Bound states of a network with five attractive vertices and two leads

The wires are AC, BD, DF, DG, FH, FI, GH, HI of length 1; AB, BE of length 2. Half-infinite leads start at G and I. A continuous ψ has the energy ∫ψ′² + Σαψ(vertex)², with α = −1 at A, D, E, F and H; α = 0 at B, C, G and I. Count the levels λ = −κ² below the continuum, and bound them.

Bounds on λ and κ are rounded outwards (lower ones down, upper ones up), and for the supersolution κ coth κℓ is rounded down and κ/sinh κℓ up. Percentages and factors come from the printed bounds, and are rounded up.

For given vertex values, named after the vertices, the least energy is approached with ψ linear on the wires and nearly constant on the leads:

A²/2 + 2B² + C² + 2D² − E²/2 + 2F² + 2G² + 2H² + 2I² − AB − 2AC − 2BD − BE − 2DF − 2DG − 2FH − 2FI − 2GH − 2HI
= (C − A)² − (1/2)(A + B)² − (1/2)(E + B)² + 3(B − D/3)² + (5/3)(D − 3F/5 − 3G/5)² + (7/5)(G − 3F/7 − 5H/7)² + (8/7)(F − 5H/4 − 7I/8)² − (1/2)(H + 9I/2)² + (45/4)I².

With three negative squares, there are exactly three negative levels.

Cutting every wire at its midpoint lowers all levels, and forcing ψ = 0 at a vertex's neighbours raises the lowest. Either way, each attractive vertex is left at the centre of a star, whose κ solves one equation.

vertex | cut star | pinned star
A | κ[tanh(κ/2) + tanh(κ)] = 1, κ ≤ 0.888 | unbound: Σ1/ℓ = 3/2 ≥ 1
D, F, H | κ[3 tanh(κ/2)] = 1, κ ≤ 0.84 | unbound: Σ1/ℓ = 3 ≥ 1
E | κ[tanh(κ)] = 1, κ ≤ 1.2 | κ[coth(2κ)] = 1, κ ≥ 0.957

So −1.44 ≤ λ₁ ≤ −0.915.

For given vertex values, the least energy plus κ²∫ψ² is a quadratic form. Its matrix Q has the diagonal α + κ×(leads) + Σκ coth κℓ and the off-diagonals −κ/sinh κℓ. At κ = 0.99, (κ coth κℓ, κ/sinh κℓ) is (1.307, 0.854) for ℓ = 1; (1.028, 0.279) for ℓ = 2. Rounded down and applied to (3, 6, 2, 3, 60, 2, 2, 2, 1), Q gives

A: 1.335×3 − 0.279×6 − 0.854×2 = 0.623
B: 3.363×6 − 0.279×(3 + 60) − 0.854×3 = 0.039
C: 1.307×2 − 0.854×3 = 0.052
D: 2.921×3 − 0.854×(6 + 2 + 2) = 0.223
E: 0.028×60 − 0.279×6 = 0.006
F: 2.921×2 − 0.854×(3 + 2 + 1) = 0.718
G: 3.604×2 − 0.854×(3 + 2) = 2.938
H: 2.921×2 − 0.854×(2 + 2 + 1) = 1.572
I: 3.604×1 − 0.854×(2 + 2) = 0.188

Such a positive vector with no negative row (a supersolution) makes Q positive semidefinite, so λ₁ ≥ −0.9801. In general Q has one negative pivot for each level below −κ². Take the pivots from A to I.

At κ = 0.988 they are 1.33, 3.30, 0.749, 2.69, 0.00079, 1.97, 2.19, 1.81, 1.97, and at 0.987 the negative one is E's −0.00017, so −0.9762 ≤ λ₁ ≤ −0.9741.
At κ = 0.618 they are 0.856, 2.41, 0.017, 0.379, −2.45, 1.79, 2.09, 1.13, 0.023, and at 0.617 the negative ones are E's −11 and I's −0.15, so −0.3820 ≤ λ₂ ≤ −0.3806.
At κ = 0.527 they are 0.764, 2.21, −0.228, 2.08, −0.367, 1.84, 2.17, 1.14, 0.0075, and at 0.526 the negative ones are C's −0.23, E's −0.37 and I's −0.0051, so −0.2778 ≤ λ₃ ≤ −0.2766.

Against those upper bounds, κ² of the deepest cut stars overstates the binding energies by at most 48%, a factor of 2.1 and a factor of 2.6, and the supersolution, with κ set just above the numerical ground state's, overstates the first by at most 0.62%.

With R the inverse of the zero-energy form's matrix, changing one α by −1/Rᵥᵥ makes that form singular, and a level passes through zero.

vertex | α | Rᵥᵥ | the count becomes
A | −1 | −74/45 | 2 for α ≥ −29/74 ≈ −0.392
B | 0 | 16/45 | 4 for α < −45/16 ≈ −2.81
C | 0 | −29/45 | 2 for α ≥ 45/29 ≈ 1.55
D | −1 | 1/5 | 4 for α < −6
E | −1 | −74/45 | 2 for α ≥ −29/74 ≈ −0.392
F | −1 | −11/45 | 2 for α ≥ 34/11 ≈ 3.09
G | 0 | 1/5 | 4 for α < −5
H | −1 | −1/5 | 2 for α ≥ 4
I | 0 | 4/45 | 4 for α < −45/4